Bounding H² instead of H: six Pauli strings on four qubits

Each site has a spin ½ with Pauli matrices X, Y, Z, and a string is a product of these. Enclose the lowest eigenvalue E₀ of
  (a) H = 3X₄ − 2Z₁Z₃ + 3Z₁Z₄ + X₃Y₄ + 3Z₁Z₂Z₃ + 2X₂Y₃Z₄
  (b) H = −3X₄ − 3Z₁Z₃ − 3Z₁Z₄ − 4X₃Y₄ + Z₁Z₂Z₃ + X₂Y₃Z₄
  (c) H = 3X₄ + 2Z₁Z₃ − 2Z₁Z₄ + 3X₃Y₄ − 3Z₁Z₂Z₃ + 4X₂Y₃Z₄

Bounds are rounded outwards (lower ones down, upper ones up). Percentages come from the rounded numbers as printed.

(a) A sum Σ aP of mutually anticommuting strings squares to Σ a², so it is at least −√(Σ a²). Splitting the terms into such groups,
  −2Z₁Z₃ + 2X₂Y₃Z₄ ≥ −√(4 + 4) = −2√2
  3X₄ + 3Z₁Z₄ + X₃Y₄ ≥ −√(9 + 9 + 1) = −√19
  3Z₁Z₂Z₃ ≥ −3
and E₀ ≥ −3 − 2√2 − √19 ≥ −10.1874.

In H², only commuting pairs leave cross terms:
  2(3X₄)(−2Z₁Z₃) = −12Z₁Z₃X₄
  2(3X₄)(3Z₁Z₂Z₃) = 18Z₁Z₂Z₃X₄
  2(−2Z₁Z₃)(3Z₁Z₄) = −12Z₃Z₄
  2(−2Z₁Z₃)(3Z₁Z₂Z₃) = −12Z₂
  2(3Z₁Z₄)(3Z₁Z₂Z₃) = 18Z₂Z₃Z₄
  2(3Z₁Z₄)(2X₂Y₃Z₄) = 12Z₁X₂Y₃
  2(X₃Y₄)(2X₂Y₃Z₄) = −4X₂Z₃X₄
  2(3Z₁Z₂Z₃)(2X₂Y₃Z₄) = 12Z₁Y₂X₃Z₄
So H² = 36 − 12Z₁Z₃X₄ + 18Z₁Z₂Z₃X₄ − 12Z₃Z₄ − 12Z₂ + 18Z₂Z₃Z₄ + 12Z₁X₂Y₃ − 4X₂Z₃X₄ + 12Z₁Y₂X₃Z₄.

Grouping again,
  −12Z₂ + 12Z₁X₂Y₃ ≤ √(144 + 144) = 12√2
  −12Z₁Z₃X₄ + 18Z₂Z₃Z₄ ≤ √(144 + 324) = 6√13
  −4X₂Z₃X₄ + 18Z₁Z₂Z₃X₄ + 12Z₁Y₂X₃Z₄ − 12Z₃Z₄ ≤ √(16 + 324 + 144 + 144) = 2√157
Thus H² ≤ 36 + 12√2 + 6√13 + 2√157 and E₀ ≥ −9.9832.

For an upper bound, take these blocks side by side (unnormalized, with Z = 1 on ↑):
  3|↓↑⟩ − |↓↓⟩ on sites 1 and 4, with ⟨Z₁⟩ = −1, ⟨X₄⟩ = −3/5, ⟨Y₄⟩ = 0, ⟨Z₄⟩ = 4/5, ⟨Z₁Z₄⟩ = −4/5
  i|↑↑⟩ + 3|↓↓⟩ on sites 2 and 3, with ⟨X₃⟩ = 0, ⟨Z₃⟩ = −4/5, ⟨X₂Y₃⟩ = −3/5, ⟨Z₂Z₃⟩ = 1
A term's mean is the product of its parts' means in the blocks. This gives ⟨H⟩ = 3·(−3/5) − 2·(−1)·(−4/5) + 3·(−4/5) + 3·(−1) + 2·(−3/5)·(4/5) = −9.76.

Hence −9.9832 ≤ E₀ ≤ −9.76, a gap of 2.3% of the trial energy's depth below the spectrum's mean (at 0). Numerically (uncertified) E₀ ≈ −9.9006, so the upper bound has 63% of the slack.

(b) Grouping the terms,
  −3Z₁Z₃ + X₂Y₃Z₄ ≥ −√(9 + 1) = −√10
  −3X₄ − 3Z₁Z₄ − 4X₃Y₄ ≥ −√(9 + 9 + 16) = −√34
  Z₁Z₂Z₃ ≥ −1
and E₀ ≥ −1 − √10 − √34 ≥ −9.9933.

The cross terms are
  2(−3X₄)(−3Z₁Z₃) = 18Z₁Z₃X₄
  2(−3X₄)(Z₁Z₂Z₃) = −6Z₁Z₂Z₃X₄
  2(−3Z₁Z₃)(−3Z₁Z₄) = 18Z₃Z₄
  2(−3Z₁Z₃)(Z₁Z₂Z₃) = −6Z₂
  2(−3Z₁Z₄)(Z₁Z₂Z₃) = −6Z₂Z₃Z₄
  2(−3Z₁Z₄)(X₂Y₃Z₄) = −6Z₁X₂Y₃
  2(−4X₃Y₄)(X₂Y₃Z₄) = 8X₂Z₃X₄
  2(Z₁Z₂Z₃)(X₂Y₃Z₄) = 2Z₁Y₂X₃Z₄
So H² = 45 + 18Z₁Z₃X₄ − 6Z₁Z₂Z₃X₄ + 18Z₃Z₄ − 6Z₂ − 6Z₂Z₃Z₄ − 6Z₁X₂Y₃ + 8X₂Z₃X₄ + 2Z₁Y₂X₃Z₄.

Grouping again,
  −6Z₂ + 8X₂Z₃X₄ + 2Z₁Y₂X₃Z₄ ≤ √(36 + 64 + 4) = 2√26
  −6Z₁X₂Y₃ + 18Z₁Z₃X₄ + 18Z₃Z₄ ≤ √(36 + 324 + 324) = 6√19
  −6Z₁Z₂Z₃X₄ − 6Z₂Z₃Z₄ ≤ √(36 + 36) = 6√2
Thus H² ≤ 45 + 6√2 + 6√19 + 2√26 and E₀ ≥ −9.4783.

For an upper bound, take these blocks side by side:
  |↓↑⟩ − 4|↓↓⟩ on sites 1 and 2, with ⟨Z₁⟩ = −1, ⟨X₂⟩ = −8/17, ⟨Z₁Z₂⟩ = 15/17
  −2i|↑↑⟩ + i|↑↓⟩ + 3|↓↑⟩ + 7|↓↓⟩ on sites 3 and 4, with ⟨Z₃⟩ = −53/63, ⟨X₄⟩ = 38/63, ⟨Z₄⟩ = −37/63, ⟨X₃Y₄⟩ = 34/63, ⟨Y₃Z₄⟩ = 26/63
This gives ⟨H⟩ = −3·(38/63) − 3·(−1)·(−53/63) − 3·(−1)·(−37/63) − 4·(34/63) + (15/17)·(−53/63) + (−8/17)·(26/63) = −193/21 ≤ −9.1904.

Hence −9.4783 ≤ E₀ ≤ −9.1904, a gap of 3.1% of the trial energy's depth below the spectrum's mean (at 0). Numerically E₀ ≈ −9.3467, so the upper bound has 54% of the slack.

(c) Grouping the terms,
  2Z₁Z₃ + 4X₂Y₃Z₄ ≥ −√(4 + 16) = −2√5
  3X₄ − 2Z₁Z₄ + 3X₃Y₄ ≥ −√(9 + 4 + 9) = −√22
  −3Z₁Z₂Z₃ ≥ −3
and E₀ ≥ −3 − 2√5 − √22 ≥ −12.1626.

The cross terms are
  2(3X₄)(2Z₁Z₃) = 12Z₁Z₃X₄
  2(3X₄)(−3Z₁Z₂Z₃) = −18Z₁Z₂Z₃X₄
  2(2Z₁Z₃)(−2Z₁Z₄) = −8Z₃Z₄
  2(2Z₁Z₃)(−3Z₁Z₂Z₃) = −12Z₂
  2(−2Z₁Z₄)(−3Z₁Z₂Z₃) = 12Z₂Z₃Z₄
  2(−2Z₁Z₄)(4X₂Y₃Z₄) = −16Z₁X₂Y₃
  2(3X₃Y₄)(4X₂Y₃Z₄) = −24X₂Z₃X₄
  2(−3Z₁Z₂Z₃)(4X₂Y₃Z₄) = −24Z₁Y₂X₃Z₄
So H² = 51 + 12Z₁Z₃X₄ − 18Z₁Z₂Z₃X₄ − 8Z₃Z₄ − 12Z₂ + 12Z₂Z₃Z₄ − 16Z₁X₂Y₃ − 24X₂Z₃X₄ − 24Z₁Y₂X₃Z₄.

Grouping again,
  −12Z₂ − 16Z₁X₂Y₃ ≤ √(144 + 256) = 20
  12Z₁Z₃X₄ + 12Z₂Z₃Z₄ ≤ √(144 + 144) = 12√2
  −24X₂Z₃X₄ − 18Z₁Z₂Z₃X₄ − 24Z₁Y₂X₃Z₄ − 8Z₃Z₄ ≤ √(576 + 324 + 576 + 64) = 2√385
Thus H² ≤ 71 + 12√2 + 2√385 and E₀ ≥ −11.2789.

For an upper bound, take these blocks side by side:
  |↓⟩ on site 1, with ⟨Z₁⟩ = −1
  |↑↑↑⟩ − 3i|↑↓↓⟩ + 2|↓↑↑⟩ − 5|↓↑↓⟩ − i|↓↓↑⟩ on sites 2, 3 and 4, with ⟨Z₃⟩ = 1/2, ⟨X₄⟩ = −1/2, ⟨Z₄⟩ = −7/10, ⟨Z₂Z₃⟩ = −9/10, ⟨X₃Y₄⟩ = −2/5, ⟨X₂Y₃Z₄⟩ = −4/5
This gives ⟨H⟩ = 3·(−1/2) + 2·(−1)·(1/2) − 2·(−1)·(−7/10) + 3·(−2/5) − 3·(−1)·(−9/10) + 4·(−4/5) = −11.

Hence −11.2789 ≤ E₀ ≤ −11, a gap of 2.5% of the trial energy's depth below the spectrum's mean (at 0). Numerically E₀ ≈ −11.0637, so the lower bound has 77% of the slack.